Temple and Schur bounds for V₄ as a butterfly

Sites 1, 2 are V³⁺ (s = 1); sites 3, 4 are V⁴⁺ (s = 1/2). H = Σ J Sᵢ·Sⱼ over 5 bonds (model values, cm⁻¹):
J = 60 on 1–4, 2–3, 2–4
J = 50 on 1–3
J = 9 on 1–2
Bound E(S), the lowest energy of total spin S, and find the ground state's spin.

Bounds are rounded outwards (lower ones down, upper ones up), and the squared elements w and the terms of Schur's sum are rounded up. Errors and differences come from the printed numbers.

With S(…) summing spins, H is H₀ = 9 S₁·S₂ + 60 S(1,2)·S(3,4) plus V = −10 S₁·S₃. If S(1,2) and S(3,4) have spins a and b, H₀ has Kambe's levels ε = −25.5 a(a+1) − 30 b(b+1) + 30 S(S+1) − 18. Also −10 S₁·S₃ ≥ −10×1×(1/2) = −5.

By Weyl, a sector's nth level is at least its nth ε − 5; ρ is this bound for n = 2. Its first Kambe state has ⟨H⟩ = η ≥ E, where each bond of V adds J × projection factors × the dot product of the groups it joins. V's squared elements w to other states follow from 6j symbols, and only nonzero ones are listed. Temple gives E ≥ η − Σw/(ρ − η) if η < ρ. The Schur complement gives E ≥ L if L < ρ and Σ w/(ε − 5 − L) ≤ η − L.

S = 1, 4 multiplets: (a, b) = (2, 1) at ε = −171, (1, 1) at −69, (0, 1) at −18, (1, 0) at −9.
  η = −171 − 10×(1/2)×(1/2)×(−3) = −163.5, and ρ = −74.
  To (1, 1) at −69: w = 10²×5/48 < 10.417
  To (1, 0) at −9: w = 10²×5/24 < 20.834
  Temple: E ≥ −163.5 − 31.251/89.5 ≥ −163.850.
  Schur: L = −163.7552 works, as 10.417/89.7552 + 20.834/149.7552 ≤ 0.11607 + 0.13913 = 0.2552 ≤ 0.2552.

S = 0, 2 multiplets: (a, b) = (1, 1) at ε = −129, (0, 0) at −18.
  η = −129 − 10×(1/2)×(1/2)×(−2) = −124, and ρ = −23.
  To (0, 0) at −18: w = 10²×1/2 = 50
  Temple: E ≥ −124 − 50/101 ≥ −124.496.
  Schur: L = −124.493 works, as 50/101.493 ≤ 0.4927 ≤ 0.493.

Diagonalization certifies −163.7490 ≤ E(1) ≤ −163.7489. Errors from that upper end, relative to η − E ≈ −163.5 + 163.7489 = 0.2489, with Schur and Ritz keeping the lowest Kambe states exactly:
  Weyl: ≥ −176 (4922%)
  Temple: ≥ −163.850 (41%)
  1 state: ≥ −163.7552 (2.5%), ≤ −163.5 (100%)
  2 states: ≥ −163.7539 (2.0%), ≤ −163.607 (57%)
  3 states: ≥ −163.7537 (1.9%), ≤ −163.607 (57%)

For other spins Weyl gives E(2) ≥ −56 from (2, 1), E(3) ≥ 124 from (2, 1). So S = 1 is lowest, by between −124.493 + 163.7489 = 39.2559 and −124 + 163.749 = 39.749 cm⁻¹.